Ground-state bootstrap of a Kerr oscillator with one-photon driving

A bosonic mode a has, with no cut-off on the number of quanta,
  H = a†²a² − 3a†a − 0.25(a† + a) − 0.1(a†³a + a†a³).
Bound its lowest eigenvalue E₀ on both sides.

Bounds, including derived ones, are rounded outwards (lower ones down, upper ones up). Widths and growth factors come from the printed numbers, and keep two significant digits.

Means are taken in a ground state, averaged over complex conjugation, so they are real. The equation of motion is
  [a, H] = −0.3a†²a + 2a†a² − 0.1a³ − 3a − 0.25
For y(m, n) = ⟨a†ᵐaⁿ⟩, stationarity is the recursion
  −0.1(m − 3n) y(m + 2, n) + 2(m − n) y(m + 1, n + 1) − 0.1(3m − n) y(m, n + 2) + 0.3n(n − 1) y(m + 1, n − 1) + (m − n)(m + n − 4) y(m, n) − 0.3m(m − 1) y(m − 1, n + 1) + 0.25n y(m, n − 1) − 0.25m y(m − 1, n) + 0.1n(n − 2)(n − 1) y(m, n − 2) − 0.1m(m − 2)(m − 1) y(m − 2, n) = 0
Some of its first cases, as ⟨[O, H]⟩ = 0, are
  O = a: −0.1⟨a³⟩ + 1.7⟨a†a²⟩ − 3⟨a⟩ − 0.25 = 0
  O = a²: −0.2⟨a⁴⟩ + 4⟨a†a³⟩ − 0.6⟨a†²a²⟩ − 4⟨a²⟩ − 0.6⟨a†a⟩ − 0.5⟨a⟩ = 0
  O = a†a²: 0.1⟨a†a⁴⟩ + 1.5⟨a†²a³⟩ − 1.6⟨a†a²⟩ + 0.25⟨a²⟩ − 0.5⟨a†a⟩ = 0
  O = a³: −0.3⟨a⁵⟩ + 6⟨a†a⁴⟩ − 0.9⟨a†²a³⟩ − 3⟨a³⟩ − 1.8⟨a†a²⟩ − 0.75⟨a²⟩ − 0.6⟨a⟩ = 0
No operator lowers the ground energy, so ⟨O†[H, O]⟩ ≥ 0:
  O = a: 0.4⟨a†a³⟩ − 2⟨a†²a²⟩ + 3⟨a†a⟩ + 0.25⟨a⟩ ≥ 0
  O = a†: −0.4⟨a†a³⟩ + 2⟨a†²a²⟩ − 0.6⟨a²⟩ + ⟨a†a⟩ − 0.25⟨a⟩ − 3 ≥ 0
  O = a†a: 0.4⟨a†a³⟩ + 0.25⟨a⟩ ≥ 0
  O = a²: 0.8⟨a†²a⁴⟩ − 4⟨a†³a³⟩ + 0.6⟨a†a³⟩ + 4⟨a†²a²⟩ + 0.5⟨a†a²⟩ ≥ 0
  O = a†²: −0.8⟨a†²a⁴⟩ + 4⟨a†³a³⟩ − 4.6⟨a†a³⟩ + 20⟨a†²a²⟩ − 0.5⟨a†a²⟩ − 4.8⟨a²⟩ + 8⟨a†a⟩ − ⟨a⟩ − 8 ≥ 0

For a short certificate, H equals −4.7 + v†Gv, where the positive pivots of G's Gaussian elimination show that it is a sum of squares:
  v = (a†a, a†², a, a†, 1), G = [0.98754, −0.1, 0.11563, −0.1301, −2.082; −0.1, 0.01246, 0, 0.01447, 0.1936; 0.11563, 0, 0.09823, 0.0064, −0.3821; −0.1301, 0.01447, 0.0064, 0.02839, 0.23326; −2.082, 0.1936, −0.3821, 0.23326, 4.64669], pivots ≈ 0.99, 0.0023, 0.026, 0.0017, 0.025
So E₀ ≥ −4.7.

By themselves, squares O†O with O above degree 2 add nothing, since their leading terms can't cancel. They count in the rows that impose both ⟨O†O⟩ ≥ 0 and ⟨O†[H, O]⟩ ≥ 0. The table has the least and greatest ⟨H⟩ that the constraints allow, for all O up to a degree, from exactly checked semidefinite duals. The width between them is relative to 0.991, the best upper bound's gain over the best coherent state, whose energy is about −3.507.

constraints | free moments | lower | upper | width | seconds
squares only | 8 | −4.511 | none | — | 0.02
both, degree 2 | 9 | −4.511 | −1.282 | 3.3 | 0.03
both, degree 3 | 12 | −4.49854 | −4.226 | 0.28 | 0.07
both, degree 4 | 15 | −4.497995737 | −4.49718 | 8.2×10⁻⁴ | 0.1
both, degree 5 | 18 | −4.497995733 | −4.497995732 | 1.0×10⁻⁹ | 0.2

A trial state with 70 oscillator states gives E₀ ≤ −4.497995732. With constraints left out at degree 4, and a looser tolerance that alone can cost up to 10⁻⁸, each bound's distance from the opposite end of the best interval, [−4.497995733, −4.497995732], grows by the factor in brackets:

restriction | lower | upper
O above degree 2 only annihilates | −4.5040 (×1.2×10⁶) | −1.653 (×3500)
O above degree 2 has at most one creation operator | −4.49830 (×61000) | −2.898 (×2000)
⟨O†[H, O]⟩ ≥ 0 only to degree 3, stationarity kept | −4.497995744 (×2.4) | −4.485 (×16)
⟨O†O⟩ only to degree 3 | −4.49842 (×85000) | −4.327 (×210)

With ⟨H⟩ at most the trial state's energy, the constraints bound other means, beside uncertified values.

mean of | certified at degree 4 | an optimum with squares only
a†a | [2.20849, 2.20850] | 2.22
a†²a² | [3.11137, 3.11138] | 3.15
a† + a | [2.29358, 2.29359] | 2.23
a†² + a² | [2.13077, 2.13078] | 2.15

The best coherent state, rounded to a = 1.4, gives E₀ ≤ −3.506. On the Fock states |1⟩, |2⟩, |3⟩, |4⟩, |5⟩,
  H = [−3, −0.25√2, −0.1√6, 0, 0; −0.25√2, −4, −0.25√3, −0.4√3, 0; −0.1√6, −0.25√3, −3, −0.5, −0.6√5; 0, −0.4√3, −0.5, 0, −0.25√5; 0, 0, −0.6√5, −0.25√5, 5],
and the vector (0.32, 1, 0.5, 0.22, 0.08) gives E₀ ≤ −4.480. The ratio ⟨a†²a²⟩/⟨a†a⟩² is in [0.6379, 0.6380], so the number distribution is narrower than Poisson's.